A renormalized lower bound for the spin-1 XXZ chain with off-diagonal exchange

Each site n ∈ ℤ has a spin Sₙ of length 1 (ħ = 1), and

H = Σₙ [SˣₙSˣₙ₊₁ + SʸₙSʸₙ₊₁ + 0.5 SᶻₙSᶻₙ₊₁ + 0.25 (SᶻₙSˣₙ₊₁ + SˣₙSᶻₙ₊₁)].

Bound the ground-state energy per site, e, by consistent marginals that a matrix-product tensor compresses.

Bounds are rounded outwards (lower ones down, upper ones up). Gaps come from the printed numbers.

Turning every second spin by π about y makes the summand −SˣₙSˣₙ₊₁ + SʸₙSʸₙ₊₁ − 0.5 SᶻₙSᶻₙ₊₁ − 0.25 (SᶻₙSˣₙ₊₁ + SˣₙSᶻₙ₊₁), and all below is in that frame. Take the matrix-product state with A(+) = [[3, 3], [3, 2]], A(0) = [[−7, −2], [−2, 3]] and A(−) = [[7, −3], [−3, 0]]. On the entries 11, 12, 22 of a symmetric M, its transfer map M → ΣAMAᵀ is [[107, 4, 22], [2, 7, 0], [22, 0, 13]], with leading eigenvalue 111.97. Contracting with the fixed point [[0.818, 0.016], [0.016, 0.182]] (shown rounded) on both sides gives ⟨SˣₙSˣₙ₊₁⟩ = 0.7849, ⟨SʸₙSʸₙ₊₁⟩ = −0.2292, ⟨SᶻₙSᶻₙ₊₁⟩ = 0.2650, ⟨SᶻₙSˣₙ₊₁⟩ = 0.2244 and ⟨SˣₙSᶻₙ₊₁⟩ = 0.2244, so e ≤ −1.2588. Bond dimension χ = 48 gives e ≤ −1.2725. The best product state found has −1.1036, which puts the correlation energy at about 0.1689. Gaps to −1.2725, in brackets below, are fractions of that.

Minimizing the energy over density matrices of a window whose left and right marginals agree gives e ≥ −1.700 on 2 sites (253%), −1.375 on 3 (61%), −1.335 on 4 (37%) and −1.305 on 5 (19%), the last in 8 s.

Beyond four sites, keep only ω = (1⊗W⊗1)ρ(1⊗W⊗1)ᵀ, of side 9χ², where W sends the inner spins to the product of their matrices: ++ → [[18, 15], [15, 13]], +0 → [[−27, 3], [−25, 0]], +− → [[12, −9], [15, −9]], 0+ → [[−27, −25], [3, 0]], 00 → [[53, 8], [8, 13]], 0− → [[−43, 21], [−23, 6]], −+ → [[12, 15], [−9, −9]], −0 → [[−43, −23], [21, 6]], −− → [[58, −21], [−21, 9]], and so on. If R and L multiply in one more spin's matrix on the right and on the left, the next length's ω′ ⪰ 0 has tr_right ω′ = (1⊗R)ω(1⊗R)ᵀ and tr_left ω′ = (L⊗1)ω(L⊗1)ᵀ. The true state meets all these conditions whatever the tensor, so each entry below is a lower bound on e. A column ends when it stalls, closes the gap or grows costly.

sites | side of ρ | the tensor above | a χ = 3 tensor with energy −1.2697
6 | 729 | −1.297 (15%), 0.3 s | −1.294 (13%), 3 s
8 | 6561 | −1.291 (11%), 0.4 s | −1.283 (6.2%), 5 s
12 | 3¹² | −1.289 (9.8%), 0.9 s | −1.2785 (3.6%), 9 s
16 | 3¹⁶ | −1.289 (9.8%), 1 s | −1.2778 (3.1%), 18 s
24 | 3²⁴ | not run | −1.27761 (3.0%), 34 s

Compression leaves a gap of 0.00511 at best in this table, 6.4 times smaller than the 0.0325 of five full sites. A random χ = 2 tensor gives −1.323 (30%) on 12 sites. Altogether −1.27761 ≤ e ≤ −1.2725. The lower bound comes from the table's entry for 24 sites and χ = 3, and the upper from the state with χ = 48, by separate certificates that are not printed.

uncertified mean, in the turned frame | optimum on 24 sites, χ = 3 | a trial state of large χ
SˣₙSˣₙ₊₁ | 0.6671 | 0.6992
SʸₙSʸₙ₊₁ | −0.3671 | −0.3235
SᶻₙSᶻₙ₊₁ | 0.3069 | 0.3004
SᶻₙSˣₙ₊₁ | 0.1801 | 0.1994
SˣₙSᶻₙ₊₁ | 0.1801 | 0.1994